A Delsarte–Yudin test of an eigenspace embedding of the point graph of a generalized quadrangle of order (3, 9) with all antipodes as a ground state of exp(−r²) on S²⁰

N = 224 classical particles lie on the unit sphere in ℝ²¹, and r is the chord between two. The energy E sums exp(−r²) over all 24976 pairs, and E₀ is its minimum. The candidate is the vertices of the point graph of a generalized quadrangle of order (3, 9), which is distance-regular with intersection array {30, 27; 1, 10}, projected on the eigenspace −10 of its adjacency matrix and normalized, together with their negatives.

Bounds are rounded outwards (lower ones down, upper ones up). Unlike other decimals, differences from a bound (also as percentages) use its printed value.

A vertex has 30, 81 others at graph distances 1, 2. The eigenvalue equation for the inner products t_i at distance i reads 30t₁ = −10, 1 + 2t₁ + 27t₂ = −10t₁, so they are −1/3, 1/9. Their squares sum to 16/3 over all vertices, which confirms the dimension 112/(16/3) = 21. The negatives repeat each count with the opposite sign.

With t = x·y = 1 − r²/2, a pair has f(t) = exp(2t − 2). The zonal polynomials of S²⁰ are P₁ = t, P₂ = (21t² − 1)/20, P₃ = (23t³ − 3t)/20, P₄ = (575t⁴ − 138t² + 3)/440, … Decimals are calculated from unrounded values, and then rounded.
t | partners n | f | P₂ | P₃ | P₄
−1 | 1 | 0.01831564 | 1 | −1 | 1
−1/3 | 30 | 0.06948345 | 1/15 | 1/135 | −53/4455
−1/9 | 81 | 0.108368 | −1/27 | 11/729 | 227/72171
1/9 | 81 | 0.1690133 | −1/27 | −11/729 | 227/72171
1/3 | 30 | 0.2635971 | 1/15 | −1/135 | −53/4455
So E/N = ½ Σ n f = 16.23931. The candidate's structure factors S_k = 1 + Σ n P_k are S₁ = 0, S₂ = 0, S₃ = 0, S₄ = 1600/891, so it's a 3-design. Any configuration's S_k are sums of squares, and for h = Σ c_k P_k,
2E/N = 224c₀ − h(1) + Σ n (f − h) + Σ_(k≥1) c_k S_k.
A bound needs h ≤ f and c₁, c₂, … ≥ 0.

In an ideal 3-design, the 223 partners would have Σt = −1, Σt² = 29/3, Σt³ = −1. Gauss quadrature puts them at the roots of 303t² + 30t − 13, that is at −0.2625, 0.1635, with weights 87.93, 135.07. Let h touch f nearby. The divided differences of f at −1/4, −1/4, 1/5, 1/5 are
order 0: 0.082085, 0.082085, 0.2018965, 0.2018965
order 1: 0.16417, 0.2662478, 0.403793
order 2: 0.2268396, 0.305656
order 3: 0.1751476
Newton's products expand as
t + 1/4 = 1/4 + P₁
(t + 1/4)² = 37/336 + (1/2) P₁ + (20/21) P₂
(t + 1/4)²(t − 1/5) = 1/560 + (171/1840) P₁ + (2/7) P₂ + (20/23) P₃
So h = 0.1484196 + 0.2938671 P₁ + 0.2660799 P₂ + 0.1523023 P₃. The slack f − h = (t + 1/4)²(t − 1/5)² f⁽⁴⁾(ξ)/24 is nonnegative, like every derivative of f. Hence E₀/N ≥ (224c₀ − h(1))/2 ≈ (224 × 0.1484196 − 0.8606689)/2, and
16.1926 ≤ E₀/N ≤ 16.2394.

These bounds differ by 0.0468, which is 13% of the 0.352 saved over random positions. Of the slack, 53.6% comes from t = −1, 4.9% from t = −1/3, 13.6% from t = −1/9, 8.2% from t = 1/9 and 19.7% from t = 1/3.

Lower degrees give 14.9 (degree 1, contacts at −0.004) and 15.71 (degree 2, contacts at −1, 0.039).